Freezing one spin at a time: a lower bound for a 12-site piece of the triangular lattice in the Hubbard model

The sites, with one orbital each, lie on a triangular grid:

 1       2       3
   4   5   6   7   8
     9  10  11
          12

The 19 nearest-neighbour bonds are 4–5–6–7–8, 9–10–11–12, 1–4, 2–5, 2–6, 3–7, 3–8, 4–9, 5–9, 5–10, 6–10, 6–11, 7–11 and 10–12. The Hamiltonian is H = −t Σ hᵢⱼ + U Σ nᵢ↑nᵢ↓, where hᵢⱼ = Σσ (c†ᵢσ cⱼσ + h.c.) hops along a bond. Here t = 1 and U = 6, so energies are in units of t.

We bound E₀, the lowest energy of this finite lattice model with 10 electrons, from below using only 12×12 matrices.

Bounds are rounded outwards (lower ones down, upper ones up), unless marked “about”. Gaps and percentages come from the printed numbers.

The one-electron levels are −3.819, −2.298, −1.577, −1.047, −0.387, 0.285, 0.874, 1, 1.295, 1.647, 1.854 and 2.175, so 10 free electrons close a shell below a gap of 0.672. Minimizing the one-body part and the interaction separately gives about −18.26. From above, the best determinant found, which breaks spin symmetry with |n↑ − n↓| up to 0.94, gives −8.611 and a Lanczos vector of spin 0 over 627,264 determinants gives E₀ ≤ −10.783, a correlation energy of 2.172.

Every multiplet has a state with five electrons of each spin. Write H = H↑ + H↓, where H↑ has the up spins' one-body terms and half of the interaction. The down electrons don't move in H↑ (a Falicov–Kimball model), so its minimum is found by freezing them on five sites, raising those by 3, and filling the lowest five levels. H↓ has the same minimum. There are 792 patterns, in 582 symmetry classes, and all were bounded in interval arithmetic in 0.03 s. These are the lowest eight and the highest two. A bond is cut if just one of its ends holds a frozen electron.

frozen on | equivalent patterns | bonds cut | moving electrons there | energy ≥
{1, 3, 6, 9, 12} | 2 | 13 | 0.48 | −5.8725
{1, 3, 5, 6, 12} | 2 | 13 | 0.53 | −5.7742
{1, 2, 3, 9, 10} | 2 | 11 | 0.49 | −5.7708
{2, 3, 9, 10, 11} | 2 | 12 | 0.55 | −5.7602
{3, 5, 6, 8, 12} | 1 | 12 | 0.58 | −5.7573
{1, 2, 3, 9, 12} | 2 | 10 | 0.50 | −5.7545
{3, 6, 8, 9, 12} | 1 | 12 | 0.54 | −5.7474
{1, 3, 5, 9, 12} | 2 | 11 | 0.53 | −5.7458
{1, 2, 4, 5, 6} | 1 | 6 | 0.42 | −4.6736
{1, 3, 4, 7, 8} | 1 | 4 | 0.65 | −4.6441

With {1, 3, 6, 9, 12} frozen, the filled levels are −3.108, −1.812, −0.933, −0.396 and 0.376, and the next is 1.243. Before rounding, the filled levels add up to the table's first energy, so E₀ ≥ 2×(−5.8725) = −11.7450. That closes 87% of the distance from −18.26 to the upper bound and leaves 44% of the correlation energy.

Nothing yet makes the frozen and the moving electrons share one density, as the two spins do at Sᶻ = 0 in any multiplet. Adding Σ wᵢ(nᵢ↑ − nᵢ↓) to H↑ and subtracting it from H↓ leaves H unchanged, and keeps the halves mirror images. A moving electron now pays wᵢ and a frozen one −wᵢ. The table gives mean densities per spin and site for the pattern above, each rounded on its own, and tuned values of w, with w₁ = 0.

equivalent sites | frozen | moving | trial state | w
1 | 1 | 0.06 | 0.49 | 0
2 | 0 | 0.73 | 0.43 | −0.04
3, 8 | 1/2 | 0.40 | 0.42 | −0.04
4 | 0 | 0.78 | 0.47 | 0.07
5 | 0 | 0.47 | 0.37 | 0.05
6 | 1 | 0.14 | 0.40 | 0.03
7 | 0 | 0.55 | 0.38 | 0.07
9 | 1 | 0.11 | 0.41 | 0.04
10 | 0 | 0.67 | 0.39 | 0.03
11 | 0 | 0.61 | 0.40 | 0.05
12 | 1 | 0.07 | 0.42 | −0.05

lowest patterns now | bonds cut | filled levels' sum ≥ | Σw over the pattern | energy ≥
{1, 3, 6, 9, 12} | 13 | −5.7629 | −0.02 | −5.7429
{2, 3, 5, 7, 11} | 11 | −5.6519 | 0.09 | −5.7419
{2, 3, 9, 10, 11} | 12 | −5.7007 | 0.04 | −5.7407
{4, 6, 7, 10, 12} | 13 | −5.5894 | 0.15 | −5.7394
{2, 4, 7, 10, 11} | 14 | −5.5591 | 0.18 | −5.7391
{2, 4, 5, 7, 11} | 12 | −5.5385 | 0.2 | −5.7385

So E₀ ≥ 2×(−5.7429) = −11.4858, and the gap shrinks by 27%, to 32% of the correlation energy. For other U and electron numbers N the same steps give:

U | N | a lowest pattern at w = 0 | bonds cut | E₀ ≥ | with tuned w | E₀ ≤ (determinant)
−4 | 10 | {1, 2, 3, 9, 11} | 12 | −30.350 | −30.066 | −27.738
0.5 | 10 | {3, 5, 8, 10, 12} | 10 | −17.368 | −17.260 | −17.189
2 | 10 | {3, 5, 6, 8, 12} | 12 | −15.104 | −14.865 | −14.009
4 | 10 | {3, 5, 6, 8, 12} | 12 | −12.949 | −12.805 | −10.566
8 | 10 | {1, 3, 6, 9, 12} | 13 | −10.934 | −10.581 | −7.423
16 | 10 | {1, 3, 6, 9, 12} | 13 | −9.257 | −8.769 | −5.355
6 | 4 | {1, 12} | 3 | −12.014 | −11.100 | −10.152
6 | 6 | {1, 2, 12} | 5 | −14.422 | −13.332 | −11.173
6 | 8 | {1, 3, 4, 12} | 6 | −13.999 | −13.346 | −10.672
6 | 12 | {3, 4, 5, 7, 10, 11} | 13 | −7.977 | −7.339 | −4.548
6 | 14 | {4, 5, 6, 7, 9, 10, 11} | 7 | −0.324 | 1.316 | 4.446
6 | 16 | {2, 4, 5, 6, 7, 9, 10, 11} | 5 | 11.261 | 12.676 | 14.909